Two-electron density-matrix bounds for formyl fluoride (CHOF), (6e, 6o)

The model geometry is planar Cs, with these bond lengths in Å: C–F 1.33; C–O 1.18; C–H 1.11. Angles: O–C–F 123°, H–C–F 110°. H is the Coulomb Hamiltonian of 6 electrons in the 6 natural orbitals of a ¹A′ CASSCF/cc-pVDZ solution, with 9 inner orbitals (8 a′, 1 a″) kept full. This finite model is defined by its integrals in double precision, and its lower bounds say nothing about the continuum.

Orbitals (Cs labels; main atomic weights):
1 (a′): σ(C–F, C–O); O 2p 33%, F 2p 32%, C 2s 15%
2 (a′): σ(C–F, C–O); F 2p 38%, O 2p 31%
3 (a″): π(C–O); O 2p 65%, C 2p 33%
4 (a″): π*(C–O); C 2p 59%, O 2p 33%
5 (a′): σ*(C–F, C–O); C 2s 39%, C 2p 17%, O 2p 13%
6 (a′): σ*(C–F, C–O); C 2p 48%, O 2p 12%, non-valence 18%

The determinant Φ with occupations |222000⟩ lies at −212.7599 hartree. E is H's lowest singlet eigenvalue, in millihartree (mEh) from there, and −E will be called the correlation energy. How closely does each positivity condition bound E, and what does it forbid?

Energy bounds are rounded outwards (lower ones down, upper ones up). The gaps and percentages that follow come from the printed numbers, and are rounded down where marked ≥.

⟨H⟩ is linear in the one- and two-electron density matrices (the moments), so its minimum under conditions that every state obeys is a lower bound, here certified in interval arithmetic. The minimizing moments are called the optimum. With annihilators a, occupations n = a†a and their total N, ⟨B†B⟩ ≥ 0 for any linear combination B of monomials aa (D), a†a† (Q) or a†a (G). For aaa (T1) or a†aa (T2), the three-electron terms cancel in ⟨B†B + BB†⟩ ≥ 0. The moments are spin-invariant, and obey the sum rules ⟨X(N − 6)⟩ = ⟨XS_z⟩ = 0 for X = 1 or a†a. So the 6 electrons form 6 singlet and 9 triplet pairs, as do the 6 holes. The 204 distinct moments fill blocks of these sizes.
operators | A′ | A″
D, Q, spin 0 | 13 | 8
D, Q, spin 1 | 7 | 8
G, spin 0 | 20 | 16
G, spin 1 | 20 | 16
T1, spin 1/2 | 36 | 34
T1, spin 3/2 | 8 | 12
T2, spin 1/2 | 112 | 104
T2, spin 3/2 | 44 | 46

H couples Φ by V = 185 mEh to a function with occupations |220200⟩ that lies Δ = 1030 above it, so those two alone reach about Δ/2 − √(V² + Δ²/4) = −32. Full CI (95 ¹A′ functions) gives a state Ψ with the leading weights |222000⟩ 0.954, |220200⟩ 0.022, |112011⟩ 0.0054, |121110⟩ 0.0037, |211101⟩ 0.0028, |211110⟩ 0.0028 and occupations 1.982, 1.980, 1.944, 0.055, 0.023, 0.015. Ψ proves E ≤ −93.2746 and is numerically exact, so a lower bound's gap to that is its own slack. Among cheaper upper bounds, CISD (31 functions) gives −90.4, CISDT (64 functions) gives −90.7 and CISDTQ (89 functions) gives −93.250.

In the ladder, Pauli caps each spin orbital at one electron. An eigenvalue is the least value of a condition's mean square over B with coefficients of norm 1, and the last column has those below −10⁻⁵ of the next two conditions, at each optimum.
conditions | E ≥ | gap | gap over −E | seconds | eigenvalues
D | −3352 | 3258.7254 | 3494% | 0.02 | Q −2.0, G −6.0
D+Pauli | −1925 | 1831.7254 | 1964% | 0.02 | Q −1.0, G −3.1
DQ | −281.7 | 188.4254 | 202% | 0.03 | G −0.48, T1 −0.13
DG | −97.88 | 4.6054 | 4.9% | 0.04 | Q −0.019, T1 −0.016
DQG | −96.37 | 3.0954 | 3.3% | 0.05 | T1 −0.0028, T2 −0.0037
DQG+T1 | −94.220 | 0.9454 | 1.0% | 0.09 | T2 −0.00061
DQG+T2 | −93.4065 | 0.1319 | 0.14% | 0.4 | –
DQG+T1+T2 | −93.4055 | 0.1309 | 0.14% | 0.4 | –

D alone lets orbital 2 [σ(C–F, C–O)] hold 2.91 electrons, and Pauli closes 44% of the D gap.

The D+Pauli optimum violates Q, for example on orbitals 1, 2 [σ(C–F, C–O)]. Take B₁ = a†₂↑a†₂↓ and B₂ = a†₁↑a†₁↓.
rounded mean of | Ψ | D+Pauli
B₁†B₁ = (1−n₂↑)(1−n₂↓) = 1 − n₂↑ − n₂↓ + n₂↑n₂↓ | 0.004 | 0.788
B₂†B₂ = (1−n₁↑)(1−n₁↓) = 1 − n₁↑ − n₁↓ + n₁↑n₁↓ | 0.003 | 0.377
B₁†B₂ = a₂↓a₂↑a†₁↑a†₁↓ = a†₁↑a†₁↓a₂↓a₂↑ | 0.003 | −1.443
In the last column the cross term's size exceeds the Cauchy–Schwarz limit √(0.788×0.377) = 0.545. For B = B₁ + B₂, ⟨B†B⟩ = 0.788 + 0.377 − 2×1.443 = −1.721, against 0.013 in Ψ. In all, Q closes 90% of the D+Pauli gap. Imposing this 2×2 block alone gives E ≥ −1735, or 12% of the gain from Q. All of Q on these 2 orbitals gives E ≥ −1182, or 45% of that gain.

The DQ optimum violates G, for example on orbitals 1 [σ(C–F, C–O)], 3 [π(C–O)], 4 [π*(C–O)] and 5 [σ*(C–F, C–O)]. Take B₁ = a†₄↑a₃↑, B₂ = a†₃↓a₄↓ and B₃ = a†₁↑a₅↑.
rounded mean of | Ψ | DQ
B₁†B₁ = n₃↑(1−n₄↑) = n₃↑ − n₃↑n₄↑ | 0.972 | 0.952
B₂†B₂ = (1−n₃↓)n₄↓ = n₄↓ − n₃↓n₄↓ | 0.027 | 0.048
B₃†B₃ = (1−n₁↑)n₅↑ = n₅↑ − n₁↑n₅↑ | 0.006 | 0.028
B₁†B₂ = a†₃↑a₄↑a†₃↓a₄↓ = a†₃↑a†₃↓a₄↓a₄↑ | −0.146 | −0.229
B₁†B₃ = a†₃↑a₄↑a†₁↑a₅↑ = −a†₁↑a†₃↑a₅↑a₄↑ | 0.018 | 0.179
B₂†B₃ = a†₄↓a₃↓a†₁↑a₅↑ = −a†₁↑a†₄↓a₅↑a₃↓ | −0.004 | 0.001
For B = B₁ + 2B₂ − 2B₃, the last column gives ⟨B†B⟩ = 0.952 + 4×0.048 + 4×0.028 − 4×0.229 − 4×0.179 − 8×0.001 = −0.384, against 0.480 in Ψ. In all, G closes 98% of the DQ gap. Imposing this 3×3 block alone gives E ≥ −268.4, or 7.2% of the gain from G. All of G on these 4 orbitals gives E ≥ −250.7, or 17% of that gain.

The DG optimum violates Q, for example on orbitals 1 [σ(C–F, C–O)], 3 [π(C–O)] and 4 [π*(C–O)]. Take B₁ = a†₄↑a†₄↓, B₂ = a†₃↑a†₃↓ and B₃ = a†₁↑a†₁↓.
rounded mean of | Ψ | DG
B₁†B₁ = (1−n₄↑)(1−n₄↓) = 1 − n₄↑ − n₄↓ + n₄↑n₄↓ | 0.967 | 0.967
B₂†B₂ = (1−n₃↑)(1−n₃↓) = 1 − n₃↑ − n₃↓ + n₃↑n₃↓ | 0.022 | 0.024
B₃†B₃ = (1−n₁↑)(1−n₁↓) = 1 − n₁↑ − n₁↓ + n₁↑n₁↓ | 0.003 | 0.001
B₁†B₂ = a₄↓a₄↑a†₃↑a†₃↓ = a†₃↑a†₃↓a₄↓a₄↑ | −0.146 | −0.152
B₁†B₃ = a₄↓a₄↑a†₁↑a†₁↓ = a†₁↑a†₁↓a₄↓a₄↑ | −0.011 | −0.039
B₂†B₃ = a₃↓a₃↑a†₁↑a†₁↓ = a†₁↑a†₁↓a₃↓a₃↑ | 0.002 | −0.002
For B = B₁ + 4B₂ + 4B₃, the last column gives ⟨B†B⟩ = 0.967 + 16×0.024 + 16×0.001 − 8×0.152 − 8×0.039 − 32×0.002 = −0.225, against 0.175 in Ψ. In all, Q closes 33% of the DG gap. Imposing this 3×3 block alone gives E ≥ −97.83, or 3.3% of the gain from Q. All of Q on these 3 orbitals gives E ≥ −97.82, or 4.0% of that gain.

The DQG optimum violates T1, for example on orbitals 1 [σ(C–F, C–O)], 3 [π(C–O)] and 4 [π*(C–O)]. For B = a₄↑a₃↑a₁↑ (braces are anticommutators), {B†, B} = n₁↑n₃↑n₄↑ + (1−n₁↑)(1−n₃↑)(1−n₄↑) = 1 − n₁↑ − n₃↑ − n₄↑ + n₁↑n₃↑ + n₁↑n₄↑ + n₃↑n₄↑ has the mean 0.0002 in Ψ, but −0.0007 in that optimum. In all, T1 closes 69% of the DQG gap. Imposing this inequality alone gives E ≥ −96.32, or 2.3% of the gain from T1. All of T1 on these 3 orbitals gives E ≥ −96.25, or 5.6% of that gain.

The DQG optimum violates T2, for example on orbitals 1 [σ(C–F, C–O)], 3 [π(C–O)], 4 [π*(C–O)] and 5 [σ*(C–F, C–O)]. Take B₁ = a†₁↓a₃↓a₃↑ and B₂ = a†₅↑a₄↑a₃↑.
rounded mean of | Ψ | DQG
{B₁†, B₁} = (1−n₁↓)n₃↑n₃↓ + n₁↓(1−n₃↑)(1−n₃↓) = n₁↓ − n₁↓n₃↑ − n₁↓n₃↓ + n₃↑n₃↓ | 0.0280 | 0.0288
{B₂†, B₂} = n₃↑n₄↑(1−n₅↑) + (1−n₃↑)(1−n₄↑)n₅↑ | 0.0012 | 0.0010
{B₁†, B₂} = [n₃↑ + (1−n₃↑)]a†₃↓a†₅↑a₄↑a₁↓ = a†₃↓a†₅↑a₄↑a₁↓ | 0.0036 | 0.0065
In the last column the cross term's size exceeds the Cauchy–Schwarz limit √(0.0288×0.0010) = 0.0054. For B = B₁ − 4B₂, ⟨B†B + BB†⟩ = 0.0288 + 16×0.0010 − 8×0.0065 = −0.0072, against 0.0184 in Ψ. In all, T2 closes 96% of the DQG gap. Imposing this 2×2 block alone gives E ≥ −96.35, or 0.7% of the gain from T2. All of T2 on these 4 orbitals gives E ≥ −96.18, or 6.4% of that gain.

T2 closes 86% of the DQG+T1 gap. Its eigenvalue −0.00061 at that optimum belongs to B = 0.63 n₄↑a₃↑ + 0.32 a†₄↓a₄↑a₃↓ + 0.31 n₄↓a₃↑ + 0.23 a†₃↓a₄↓a₃↑ − 0.23 n₃↓a₃↑ + …

The optima's moments, here and above, are uncertified. In this selection, n with no arrow counts both spins, and S is an orbital's spin.
rounded mean of | Ψ | DQG+T1+T2 | DQG+T1 | DQG | DQ
n₁ | 1.982 | 1.982 | 1.982 | 1.980 | 1.931
n₂ | 1.980 | 1.980 | 1.979 | 1.980 | 1.928
n₃ | 1.944 | 1.944 | 1.944 | 1.941 | 1.904
n₄ | 0.055 | 0.055 | 0.056 | 0.060 | 0.096
n₅ | 0.023 | 0.023 | 0.023 | 0.023 | 0.076
n₆ | 0.015 | 0.015 | 0.016 | 0.016 | 0.065
a†₄↑a†₄↓a₃↓a₃↑ | −0.146 | −0.146 | −0.147 | −0.150 | −0.229
a†₅↑a†₅↓a₁↓a₁↑ | −0.048 | −0.049 | −0.050 | −0.052 | −0.160
a†₅↑a†₅↓a₂↓a₂↑ | −0.046 | −0.046 | −0.046 | −0.047 | −0.074
S₃·S₄ | −0.007 | −0.007 | −0.007 | −0.006 | −0.001
S₅·S₆ | −0.004 | −0.005 | −0.004 | −0.004 | −0.014

So −93.4055 ≤ E ≤ −93.2746. CISD provably holds at least 90.4/96.37 ≥ 93.8% of the correlation energy by DQG, and 90.4/93.4055 ≥ 96.7% by DQG+T1+T2.